An electron in a nanocrystal of tetrahedral symmetry with 28 facets

In nm, the crystal is cut out by x + y ≤ 5, x + y + z ≤ 5 and 2x + y + z ≤ 7, with their images under permutations of x, y and z and changes of two signs. Bound the lowest eigenvalue λ of the continuum −∇² with hard walls, and the confinement energy 38.1λ/m meV for an effective mass of m = 0.1 electron masses.

Bounds are rounded outwards (lower ones down, upper ones up). Gaps, percentages and energies in meV come from the printed bounds.

facet | copies | corners | area | distance from (0, 0, 0) | copies×area/distance
x + y = 5 | 12 | (5/2, 5/2, −5/2), (3/2, 7/2, −3/2), (5/2, 5/2, −1/2), (7/2, 3/2, −3/2) | 2√2 | 5√2/2 | 48/5
x + y + z = 5 | 4 | (2, 2, 1), (1, 2, 2), (2, 1, 2) | √3/2 | 5√3/3 | 6/5
2x + y + z = 7 | 12 | (7/2, 3/2, −3/2), (5/2, 5/2, −1/2), (2, 2, 1), (2, 1, 2), (5/2, −1/2, 5/2), (7/2, −3/2, 3/2) | 4√6 | 7√6/6 | 288/7

The volume is 40 + 10/3 + 112 = 466/3, and a ball of that volume has a lower level (Faber–Krahn), so λ ≥ 0.8875. A trial state that is constant on scaled copies of the surface gives λ ≤ π²Σ(area/distance)/(3×volume) ≈ π²×51.943/(3×155.33), at most 1.101.

The section at height z or −z has the area S = 98/3 − 4z²/3 for 0 ≤ z ≤ 1/2, 97/3 + 4z/3 − 8z²/3 for 1/2 ≤ z ≤ 1, 32 + 2z − 3z² for 1 ≤ z ≤ 3/2, 32 + 2z − 3z² for 3/2 ≤ z ≤ 2, 16 + 20z − 8z² for 2 ≤ z ≤ 5/2 and 91 − 40z + 4z² for 5/2 ≤ z ≤ 7/2. By Faber–Krahn in the plane it costs at least V = (2.4048255…)²π/S, so the lowest level of −f″ + Vf is a lower bound. With each slab's least V, integrate −f″ + Vf = 0.828f downwards from f(7/2) = 0:

down to z | largest S | V ≥ | −f′/f
3.4 | 1.240 | 14.6 | 10.5
3.2 | 3.960 | 4.58 | 3.73
3 | 7.000 | 2.59 | 2.36
2.8 | 10.36 | 1.75 | 1.73
2.6 | 14.04 | 1.29 | 1.36
2.4 | 17.92 | 1.01 | 1.10
2.2 | 21.28 | 0.853 | 0.903
2 | 24.00 | 0.757 | 0.753
1.8 | 25.88 | 0.702 | 0.632
1.6 | 27.52 | 0.660 | 0.531
1.4 | 28.92 | 0.628 | 0.444
1.2 | 30.08 | 0.604 | 0.366
1 | 31.00 | 0.586 | 0.296
0.8 | 31.69 | 0.573 | 0.231
0.6 | 32.17 | 0.564 | 0.170
0.4 | 32.45 | 0.559 | 0.112
0.2 | 32.61 | 0.557 | 0.057
0 | 32.67 | 0.556 | 0.0021

With no node and f still growing at the middle, λ ≥ 0.828. Among states even under x ↔ y and x ↔ −y, Liu's Crouzeix–Raviart bound (10528 faces) puts the first two levels above 0.897 and 1.65. Given the second, Lehmann–Goerisch turns each Ritz upper bound into a lower one, here with polynomials on 90 tetrahedra:

degree | functions | lower | upper | gap/upper | time
2 | 110 | 0.941 | 0.993 | 5.2% | 10 ms
3 | 381 | 0.9698 | 0.9721 | 0.24% | 30 ms
4 | 916 | 0.97090 | 0.97139 | 0.050% | 80 ms
6 | 3138 | 0.971164 | 0.971250 | 0.0089% | 0.5 s

With 0.971164 ≤ λ ≤ 0.971250, the energy is 370.013 to 370.047 meV, of which Faber–Krahn proves 91% and the slices 85%. The lowest level that is odd under x ↔ y lies in [1.9158, 1.9180], by the same method, so it is 359.87 to 360.75 meV higher.